Exactly solvable pieces for the spin-1 Heisenberg model on a six-coordinated hexagonal net, J = (1, 3/4, 3/4)

Spins 1 sit on an infinite six-coordinated hexagonal net. Its 3D cell has six sites (A1 to A6), and A5(0,0,−1) is A5 shifted by (0,0,−1) cells. Each cell's 18 bonds form three symmetry classes:
class 1, J₁ = 1: A1–A3, A1–A5(0,0,−1), A2–A4, A2–A6, A3–A5, A4–A6(0,0,−1) (making chains)
class 2, J₂ = 3/4: A1–A1(1,1,0), A2–A2(1,0,0), A3–A3(0,1,0), A4–A4(0,1,0), A5–A5(1,0,0), A6–A6(1,1,0) (making chains)
class 3, J₃ = 3/4: A1–A2, A1–A4(−1,0,0), A2–A3(0,−1,0), A3–A6(−1,0,0), A4–A5(0,−1,−1), A5–A6 (making chains)
H = Σ J Sᵢ·Sⱼ counts each bond once, with ħ = 1. Bound the ground-state energy per site, e.

Decimal bounds are rounded outwards (lower ones down, upper ones up). Gaps and percentages come from the printed numbers.

Let cₖ be the mean of ⟨S·S⟩ over class k. The classes have 1, 1 and 1 bonds per site, so e = c₁ + (3/4)c₂ + (3/4)c₃. An operator inequality on a small piece, averaged over its symmetry copies, constrains c₁, c₂ and c₃ in any state. Minimizing e under such constraints gives a lower bound. A piece's sites are numbered as listed, and a sum of spins shares its letter with its quantum number.

Single bonds allow −2 ≤ c₁, c₂, c₃ ≤ 1, so e ≥ −5, with the optimum c = (−2, −2, −2).

Stars.
(a) On the four-arm star {A1, A2, A3, A4(−1,0,0), A5(0,0,−1)}, K = S₂+S₃+S₄+S₅ and T = S₁+K give S₁·K = (1/2)T(T+1) − (1/2)K(K+1) − 1, with minimum −5 at (K, T) = (4, 3) (next −4 at (3, 2), then −3 at (2, 1)). Its bonds 1–3, 1–5 (class 1) and 1–2, 1–4 (class 3) give 2c₁ + 2c₃ ≥ −5, which the last optimum's −8 violates.
(b) The four-arm star {A1, A3, A5(0,0,−1), A1(1,1,0), A1(−1,−1,0)} has the levels of (a). Its bonds 1–2, 1–3 (class 1) and 1–4, 1–5 (class 2) give 2c₁ + 2c₂ ≥ −5, which the last optimum's −8 violates.
(c) On the six-arm star {A1, A2, A3, A4(−1,0,0), A5(0,0,−1), A1(1,1,0), A1(−1,−1,0)}, K = S₂+…+S₇ and T = S₁+K give S₁·K = (1/2)T(T+1) − (1/2)K(K+1) − 1, with minimum −7 at (K, T) = (6, 5) (next −6 at (5, 4), then −5 at (4, 3)). Its bonds 1–3, 1–5 (class 1), 1–6, 1–7 (class 2) and 1–2, 1–4 (class 3) give 2c₁ + 2c₂ + 2c₃ ≥ −7, which the last optimum's −12 violates.
By (a), (b) and (c), e = (1/8)(2c₁ + 2c₃) + (1/8)(2c₁ + 2c₂) + (1/4)(2c₁ + 2c₂ + 2c₃) ≥ −5/8 − 5/8 − 7/4 = −3, now at c = (−3/2, −1, −1).

Complete multipartite pieces.
(d) On the square {A1, A2(−1,0,0), A2, A4(−1,0,0)} (opposite corners first), K = S₁+S₂, L = S₃+S₄ and T = K+L give K·L = (1/2)T(T+1) − (1/2)L(L+1) − (1/2)K(K+1), with minimum −6 at (K, L, T) = (2, 2, 0) (next −5 at (2, 2, 1)). Its bonds 2–4 (class 1), 2–3 (class 2) and 1–3, 1–4 (class 3) give c₁ + c₂ + 2c₃ ≥ −6, which the last optimum's −9/2 satisfies.
They gain nothing, as c = (−3/2, −1, −1) still satisfies the one inequality kept for these pieces.

Trial states give upper bounds.
Point the spins in a plane, with A1 at 0°, A2 at 180°, A3 at 120°, A4 at 300°, A5 at 240°, A6 at 60°, and turn them by 120°, 120° and 0° per cell along the three axes. Then c₁ = cos 120°, c₂ = cos 120° and c₃ = cos 180°, so e ≤ −13/8 = −1.625.
Put A2 and A5 down and A1, A3, A4 and A6 up, reversing with each step along the first axis. Then 4 of 6, 4 of 6 and 6 of 6 bonds are antiparallel, so c = (−1/3, −1/3, −1) and e ≤ −4/3 < −1.3333.
On each antiparallel bond, with i up and j down, now apply exp(−2iθ SˣᵢSʸⱼ), and write s = sin θ, u = cos θ. These gates commute, and a partner of spin S shortens a site's mean spin by u^(2S). Summing 2S over a site's partners gives m = 10 (A1, A6), 12 (A2, A5) and 6 (A3, A4). With g = uᵐ⁻¹, a gated bond's ⟨S·S⟩ is multiplied by gᵢgⱼ + s(gᵢ + gⱼ), and any other's by u^(2S) for each partner that its ends don't share:
  c₁ = −(1/3)u²⁰ − (1/3)su⁵ − (1/3)su⁹ − (2/3)su¹¹
  c₂ = (1/3)u¹² − (1/3)u¹⁸ − (1/3)u²² − (2/3)su⁹ − (2/3)su¹¹
  c₃ = −(1/3)u¹⁴ − (1/3)u¹⁶ − (1/3)u²⁰ − (2/3)su⁵ − (2/3)su⁹ − (2/3)su¹¹
At s = 0.13, c ≈ (−0.4417, −0.4205, −1.1100) and e ≤ −1.5895.

Each row keeps the pieces above it, except in the last column. Gaps run from the exact fractions above to the −13/8 of the coplanar state, relative to its magnitude.
pieces added | inequalities kept for these pieces (the strongest for each left side) | e ≥ | gap | e ≥ from these and single bonds
single bonds | 6 | −5.0000 | 208% | −5.0000
stars | 16 | −3.0000 | 85% | −3.0000
complete multipartite pieces | 1 | −3.0000 | 85% | −4.2500
The last column also rests on:
  for complete multipartite pieces, e = (5/8)c₁ + (3/8)c₂ + (3/8)(c₁ + c₂ + 2c₃) ≥ −5/4 − 3/4 − 9/4 = −17/4
Of the inequalities kept in all rows together, 13 aren't printed above, as no bound in the table needs them.

So −3.0000 ≤ e ≤ −1.6250. The coplanar state, with c = (−1/2, −1/2, −1), leaves slack 2 in (a), 3 in (b) and 3 in (c). Multiplied by 1/8, 1/8 and 1/4, that is 18%, 27% and 55% of the gap of 11/8.

Varying J₃ alone also uses:
  c₂ + 2c₃ ≥ −4, from equal weights on the three-arm star {A1, A2, A4(−1,0,0), A1(1,1,0)}
  2c₁ + c₂ ≥ −4, from equal weights on the three-arm star {A1, A3, A5(0,0,−1), A1(1,1,0)}
The bound is then a broken line:
J₃ | optimal c | e ≥
0 to 1 | (−3/2, −1, −1) | −9/4 − J₃
1 to 2 | (−1, −1, −3/2) | −7/4 − (3/2)J₃